Testing the textbook uncertainty estimate for a quadratic-plus-sextic potential in three dimensions

(a) A particle in three dimensions has H = −∇² + V with V = r⁶/4 − r²/4 (ħ²/2m = 1). E₀ is its lowest energy with angular momentum ℓ = 2. The kinetic energy here is at least 9⟨1/r⟩². Let C be the minimum over s > 0 of F = 9/s² + V(s). Prove or refute the claim E₀ ≥ C.
(b) As in (a), with V = 2r⁶ − r²/4.

Bounds, including those on C, are rounded outwards (lower ones down, upper ones up). Gaps and percentages come from the rounded numbers as printed.

(a) Writing ψ = r²Yf(r), with Y a spherical harmonic, makes f a radial function in 7 dimensions, with ∇²f = f″ + 6f′/r and weight r⁶.

Jensen's inequality would settle it if V were convex in 1/r, but −r²/4 is concave in it. Here F = s⁶/4 − s²/4 + 9/s², and
  s²(F − 149/25) = s⁸/4 − s⁴/4 − 149s²/25 + 9 = (1/4)(s⁴ − 37/10)² + (8/5)(s² − 149/80)² + 109/4000 ≥ 0
while F(4/3) = 1024/729 − 4/9 + 81/16 = 70249/11664 < 6.023. So C is at most that, and at least 149/25 = 5.96.

For real W(r), integrating ‖f′ + Wf‖² by parts gives H = A†A + U, with A = d/dr + W and U = V + div W − W², where div W = W′ + 6W/r (it is enough to treat f that vanish near r = 0). As A†A ≥ 0, E₀ ≥ inf U, and a number lies under U if the difference can be written with no negative term. With W = ar, U = r⁶/4 − (a² + 1/4)r² + 7a, and inf U is largest near a = 1.71. For W = 2r,
  div W = 14 and W² = 4r²
  U = r⁶/4 − 17r²/4 + 14
  U − 29/4 = r⁶/4 − 17r²/4 + 27/4 = (r² − 7/3)²(r²/4 + 5/12) + (3/4)(r² − 22/9)² ≥ 0
so E₀ ≥ 29/4 = 7.25. That exceeds C, so the claim is true here.

Upper bound. The mean energy of any trial state is at least E₀. The state f = e^(−ar²/2) has ⟨rⁿ⁺²⟩/⟨rⁿ⟩ = (n + 7)/(2a), and kinetic energy 7a/2. So ⟨H⟩ = 7a/2 + 693/(32a³) − 7/(8a), which has a minimum near a = 2.05, and a = 2 gives E₀ ≤ 7 + 693/256 − 7/16 = 2373/256 < 9.270.

A more flexible state does better. Take f = (1 + 3r²/2)φ with φ = e^(−11r²/8), so that f′/φ = r/4 − 33r³/8. Averaging over the normalized φ², ⟨rⁿ⁺²⟩/⟨rⁿ⟩ = 2(n + 7)/11, so ⟨r²⟩ = 14/11, ⟨r⁴⟩ = 252/121, ⟨r⁶⟩ = 504/121, ⟨r⁸⟩ = 13104/1331 and ⟨r¹⁰⟩ = 393120/14641. Then
  norm = ⟨9r⁴/4 + 3r² + 1⟩ = 567/121 + 42/11 + 1 = 1150/121
  kinetic = ⟨1089r⁶/64 − 33r⁴/16 + r²/16⟩ = 567/8 − 189/44 + 7/88 = 2933/44
  potential = ⟨9r¹⁰/16 + 3r⁸/4 − 5r⁶/16 − 3r⁴/4 − r²/4⟩ = 221130/14641 + 9828/1331 − 315/242 − 189/121 − 7/22 = 282653/14641
and E₀ ≤ (2933/44 + 282653/14641)/(1150/121) < 9.045.

So 7.250 ≤ E₀ ≤ 9.045, a gap of 20% of the height above the bottom of the well (9.09). Numerically (uncertified) E₀ ≈ 8.9962. On the same scale the lower bound misses it by 19%, and the upper bounds 9.270 and 9.045 by 3.0% and 0.54%. C ≈ 5.9765 lies below the numerical E₀ by 33% of that scale.

(b) Jensen's inequality would settle it if V were convex in 1/r, but −r²/4 is concave in it. Here F = 2s⁶ − s²/4 + 9/s², and
  s²(F − 169/16) = 2s⁸ − s⁴/4 − 169s²/16 + 9 = 2(s⁴ − 5/4)² + (19/4)(s² − 169/152)² + 15/4864 ≥ 0
while F(11/10) = 1771561/500000 − 121/400 + 900/121 < 10.68. So C is at most that, and at least 169/16 > 10.56.

With W = ar, U = 2r⁶ − (a² + 1/4)r² + 7a, and inf U is largest near a = 2.91. For W = 3r,
  div W = 21 and W² = 9r²
  U = 2r⁶ − 37r²/4 + 21
  U − 211/16 = 2r⁶ − 37r²/4 + 125/16 = (r² − 5/4)²(2r² + 5) + r²/8 ≥ 0
so E₀ ≥ 211/16 > 13.18. That exceeds C, so the claim is true here.

Upper bound. The state f = e^(−ar²/2) has ⟨rⁿ⁺²⟩/⟨rⁿ⟩ = (n + 7)/(2a), and kinetic energy 7a/2. So ⟨H⟩ = 7a/2 + 693/(4a³) − 7/(8a), which has a minimum near a = 3.47, and a = 7/2 gives E₀ ≤ 49/4 + 198/49 − 1/4 = 786/49 < 16.05.

A more flexible state does better. Take f = (1 + 2r²)φ with φ = e^(−9r²/4), so that f′/φ = −9r³ − r/2. Averaging over the normalized φ², ⟨rⁿ⁺²⟩/⟨rⁿ⟩ = (n + 7)/9, so ⟨r²⟩ = 7/9, ⟨r⁴⟩ = 7/9, ⟨r⁶⟩ = 77/81, ⟨r⁸⟩ = 1001/729 and ⟨r¹⁰⟩ = 5005/2187. Then
  norm = ⟨4r⁴ + 4r² + 1⟩ = 28/9 + 28/9 + 1 = 65/9
  kinetic = ⟨81r⁶ + 9r⁴ + r²/4⟩ = 77 + 7 + 7/36 = 3031/36
  potential = ⟨8r¹⁰ + 8r⁸ + r⁶ − r⁴ − r²/4⟩ = 40040/2187 + 8008/729 + 77/81 − 7/9 − 7/36 = 256067/8748
and E₀ ≤ (3031/36 + 256067/8748)/(65/9) = 49630/3159 < 15.72.

So 13.18 ≤ E₀ ≤ 15.72, a gap of 16% of the height above the bottom of the well (15.7). Numerically (uncertified) E₀ ≈ 15.617. On the same scale the lower bound misses it by 16%, and the upper bounds 16.05 and 15.72 by 2.8% and 0.66%. C ≈ 10.565 lies below the numerical E₀ by 32% of that scale.